Random springs in a harmonic dimerized chain: the zero-point energy

Atoms of mass 1 on the infinite dimerized chain (odd and even bonds alternate) have one displacement x each. A site has 1 odd bond and 1 even bond. A bond costs ½K(x_i − x_j)², with K = 1 (odd) and 2 (even), and each site has a tether ½x². Independently, with probability 1/4, each even bond has its stiffness multiplied by 1/9.
Bound the quantum ground-state energy per atom, e, with ħ = 1.

Bounds and ranges, including those in percent, are rounded outwards (lower ends down, upper ends up). Gaps and other percentages come from the printed bounds.

Let ξ = 1 or 1/9 be the factor on an even bond's stiffness, so that ξ_k = ⟨ξᵏ⟩ = 7/9, 61/81, 547/729, 4921/6561. With D the force-constant matrix in mass-weighted coordinates, e = ½ tr √D per atom. This is 0.954061 to 0.954062 if every ξ = 1, and 0.723900 to 0.723901 if every ξ = 1/9. It is jointly concave in the ξ's and, as a trace norm, jointly convex in their square roots. By Jensen's inequality, the uniform crystal with ξ = 7/9 gives e ≤ 0.9059, and that with ξ = 25/36 = ⟨√ξ⟩² gives e ≥ 0.8866. Raising one ξ lowers D^(−1/2), and with it the slope of e in any other, so e is also concave in the probability. Two pure domains thus give e ≥ 3/4 × 0.954061 + 1/4 × 0.723900 ≥ 0.8965.

At most μ₀ = 1 mode per atom can have ω > 0. The moments μ_k = tr Dᵏ per atom are sums over closed walks on the springs. Staying on one has the weight K(1/m_i + 1/m_j), and stepping to another at the same atom ±K/m (a tether is a spring with one end fixed). Using one even bond j times brings a factor ξ_j:
μ₁ = 2 + 2ξ₁ = 32/9
μ₂ = 5 + 8ξ₁ + 8ξ₂ = 1397/81
μ₃ = 14 + 30ξ₁ + 48ξ₂ + 32ξ₃ = 71072/729
μ₄ = 41 + 112ξ₁ + 224ξ₂ + 8ξ₁² + 256ξ₃ + 128ξ₄ = 3869249/6561

Now 2e sums ω over the modes, and μ_k sums ω²ᵏ. By Hölder's inequality, e ≤ ½√(μ₀μ₁) ≤ 0.9429 and e ≥ ½√(μ₁³/μ₂) ≥ 0.8071. Polynomials that are nonnegative for ω ≥ 0 and have no odd power beyond ω, summed over the modes, do better:
(ω − 1.5)²(ω − 2.5)²(ω² + 8ω + 19.75) = ω⁶ − 20.75ω⁴ + 238.1875ω² − 480ω + 277.734375 ≥ 0, so 960e ≤ 277.734375μ₀ + 238.1875μ₁ − 20.75μ₂ + μ₃, or e ≤ 0.9003.
ω(ω − 1.5)²(ω − 2.5)²(316ω³ + 2528ω² + 7201ω + 7680) = 316ω⁸ − 5597ω⁶ + 36387.25ω⁴ − 129135.9375ω² + 108000ω ≥ 0, so 216000e ≥ 129135.9375μ₁ − 36387.25μ₂ + 5597μ₃ − 316μ₄, or e ≥ 0.8837.

Such polynomials with n double roots need the moments up to μ_2n, and the best roots are Gauss nodes. The moments are exact, from an expansion in the fluctuations of ξ with the listed number of terms.
n | μ_2n/μ_(2n−1) | terms | e ≥ | e ≤ | gap/upper bound | seconds from n − 1 to n
2 | 6.05 | 11 | 0.8838 | 0.8994 | 1.7% | 0.003
3 | 6.36 | 23 | 0.8936 | 0.8971 | 0.39% | 0.003
4 | 6.48 | 40 | 0.89639 | 0.89679 | 0.045% | 0.003
5 | 6.55 | 68 | 0.896663 | 0.896759 | 0.011% | 0.004
6 | 6.60 | 108 | 0.896742 | 0.896755 | 0.0014% | 0.004
7 | 6.65 | 176 | 0.896750 | 0.896754 | 0.00045% | 0.004
In all, 0.896750 ≤ e ≤ 0.896754.

The random mixture lies 0.025% to 0.027% above two pure domains. At other probabilities, with n = 15:
probability | μ₁ | μ₂ | e ≥ | e ≤ | excess over domains
0.1 | 172/45 | 7897/405 | 0.931157 | 0.931158 | 0.011% to 0.013%
0.5 | 28/9 | 1093/81 | 0.839289 | 0.839290 | 0.036% to 0.037%
0.75 | 8/3 | 263/27 | 0.781670 | 0.781671 | 0.029% to 0.030%
0.9 | 2.4 | 337/45 | 0.747026 | 0.747027 | 0.014% to 0.015%